A one-dimensional mixture of two Bose gases and two Fermi gases with contact repulsion

Spinless particles fill an infinite line, with ħ = 1, total density 1 and pair potentials λc δ(x − x′). We bound the ground-state energy per particle, E, at λ = 0.05, 0.2, 1 and 5.

Species | Density | Mass | c with A | c with B | c with C | c with D
A (boson) | 0.3 | 1 | 6 | 4 | 2 | 2
B (boson) | 0.3 | 1 | 4 | 4 | 3 | 0
C (fermion) | 0.1 | 1 | 2 | 3 | – | 2
D (fermion) | 0.3 | 1 | 2 | 0 | 2 | –

Bounds on E and e(γ) are rounded outwards (lower ones down, upper ones up). Gaps come from the printed numbers.

A Lieb–Liniger gas of density n, inverse mass μ and coupling g has the energy density μn³e(γ)/2, with γ = g/(μn). Here e rises from γ at weak coupling to π²/3, and is enclosed from its integral equation, at the unrounded γ. The lowest state of any symmetry is bosonic, so this is a lower bound for any set of species that share μ and g. Split H into such pieces, where the μ's of those that hold a species add to at most its 1/mass, and the g's of those that hold a pair to at most its λc. The pieces' energies add to a lower bound. Like fermions never meet, so their coupling counts as ∞.

λ | Piece | n | μ | g | γ | e(γ) ≥ | Energy
0.05 | ABC | 0.7 | 0.45 | 0.1 | 0.317 | 0.2480 | 0.01914
0.05 | AB | 0.6 | 0.48 | 0.1 | 0.347 | 0.2681 | 0.01390
0.05 | AD | 0.6 | 0.067 | 0.1 | 2.49 | 1.207 | 0.00873
0.05 | CD | 0.4 | 0.029 | 0.1 | 8.62 | 2.202 | 0.00204
0.05 | C | 0.1 | 0.521 | ∞ | ∞ | 3.289 | 0.00086
0.05 | D | 0.3 | 0.904 | ∞ | ∞ | 3.289 | 0.04014
So E ≥ 0.0848. Unused coupling: BC 0.05.
0.2 | ABC | 0.7 | 0.45 | 0.4 | 1.27 | 0.7645 | 0.0590
0.2 | AB | 0.6 | 0.38 | 0.4 | 1.75 | 0.9616 | 0.0395
0.2 | AD | 0.6 | 0.17 | 0.4 | 3.92 | 1.568 | 0.0288
0.2 | CD | 0.4 | 0.12 | 0.4 | 8.33 | 2.177 | 0.0084
0.2 | C | 0.1 | 0.43 | ∞ | ∞ | 3.289 | 0.0007
0.2 | D | 0.3 | 0.71 | ∞ | ∞ | 3.289 | 0.0315
So E ≥ 0.167. Unused coupling: BC 0.2.
1 | ABC | 0.7 | 0.47 | 2 | 6.08 | 1.929 | 0.1555
1 | AB | 0.6 | 0.28 | 1.6 | 9.52 | 2.275 | 0.0688
1 | AD | 0.6 | 0.246 | 2 | 13.6 | 2.511 | 0.0667
1 | BC | 0.4 | 0.235 | 0.4 | 4.26 | 1.635 | 0.0123
1 | CD | 0.4 | 0.294 | 2 | 17.0 | 2.641 | 0.0248
1 | A | 0.3 | 0.004 | 0.4 | 333 | 3.250 | 0.0002
1 | C | 0.1 | 0.001 | ∞ | ∞ | 3.289 | 2×10⁻⁶
1 | D | 0.3 | 0.46 | ∞ | ∞ | 3.289 | 0.0204
So E ≥ 0.348. Unused coupling: AB 0.4, BC 0.6.
5 | ABC | 0.7 | 0.73 | 10 | 19.6 | 2.713 | 0.3397
5 | AB | 0.6 | 0.13 | 7.3 | 93.6 | 3.153 | 0.0443
5 | AD | 0.6 | 0.134 | 10 | 124 | 3.186 | 0.0461
5 | BC | 0.4 | 0.091 | 2.1 | 57.7 | 3.073 | 0.0089
5 | CD | 0.4 | 0.176 | 10 | 142 | 3.199 | 0.0180
5 | A | 0.3 | 0.006 | 2.7 | 1500 | 3.281 | 0.0003
5 | B | 0.3 | 0.049 | 0.6 | 40.8 | 2.990 | 0.0020
5 | C | 0.1 | 0.003 | ∞ | ∞ | 3.289 | 5×10⁻⁶
5 | D | 0.3 | 0.69 | ∞ | ∞ | 3.289 | 0.0306
So E ≥ 0.489. Unused coupling: AB 2.7, BC 2.9.

From above, a group of species shares one Lieb–Liniger wavefunction, with μ averaged over its particles and g over its pairs. Groups that overlap are independent, and add the mean field λc n n′ for each two of their species. Separate domains divide the line; n is then the density inside one, and its energy is weighted by its share.

λ | Group | Domain (share) | n | μ | g | γ | e(γ) ≤ | Energy
0.05 | AB | 1 (1) | 0.6 | 1 | 0.225 | 0.375 | 0.2866 | 0.03095
0.05 | C | 1 (1) | 0.1 | 1 | ∞ | ∞ | 3.290 | 0.00165
0.05 | D | 1 (1) | 0.3 | 1 | ∞ | ∞ | 3.290 | 0.04442
Mean field adds 0.01950, so E ≤ 0.0966.
0.2 | AB | 1 (1) | 0.6 | 1 | 0.9 | 1.50 | 0.8624 | 0.0931
0.2 | C | 1 (1) | 0.1 | 1 | ∞ | ∞ | 3.290 | 0.0016
0.2 | D | 1 (1) | 0.3 | 1 | ∞ | ∞ | 3.290 | 0.0444
Mean field adds 0.0780, so E ≤ 0.218.
1 | A | 1 (0.46) | 15/23 | 1 | 6 | 9.20 | 2.251 | 0.1436
1 | C | 1 (0.46) | 5/23 | 1 | ∞ | ∞ | 3.290 | 0.0078
1 | B | 2 (0.54) | 5/9 | 1 | 4 | 7.20 | 2.065 | 0.0956
1 | D | 2 (0.54) | 5/9 | 1 | ∞ | ∞ | 3.290 | 0.1523
Mean field adds 0.1304, so E ≤ 0.530.
5 | A | 1 (0.38) | 15/19 | 1 | 30 | 38.0 | 2.971 | 0.2778
5 | B | 2 (0.49) | 30/49 | 1 | 20 | 32.7 | 2.923 | 0.1644
5 | D | 2 (0.49) | 30/49 | 1 | ∞ | ∞ | 3.290 | 0.1850
5 | C | 3 (0.13) | 10/13 | 1 | ∞ | ∞ | 3.290 | 0.0973
So E ≤ 0.725.

Method | λ = 0.05 | λ = 0.2 | λ = 1 | λ = 5
E ≥, pieces of one species (0.03 s per λ) | 0.0609 | 0.084 | 0.116 | 0.130
E ≥, pieces of up to two species (0.07 s) | 0.0802 | 0.151 | 0.303 | 0.418
E ≥, pieces of up to three species (0.1 s) | 0.0848 | 0.167 | 0.348 | 0.489
E ≥, pieces of up to four species (0.1 s) | 0.0848 | 0.167 | 0.348 | 0.489
E ≤, all independent | 0.0985 | 0.235 | 0.867 | 3.881
E ≤, one group | 1.6450 | 1.645 | 1.645 | 1.645
E ≤, all apart | 0.3401 | 0.602 | 1.107 | 1.496
E ≤, best grouping | 0.0966 | 0.218 | 0.530 | 0.725
best gap/upper bound | 12% | 23% | 34% | 33%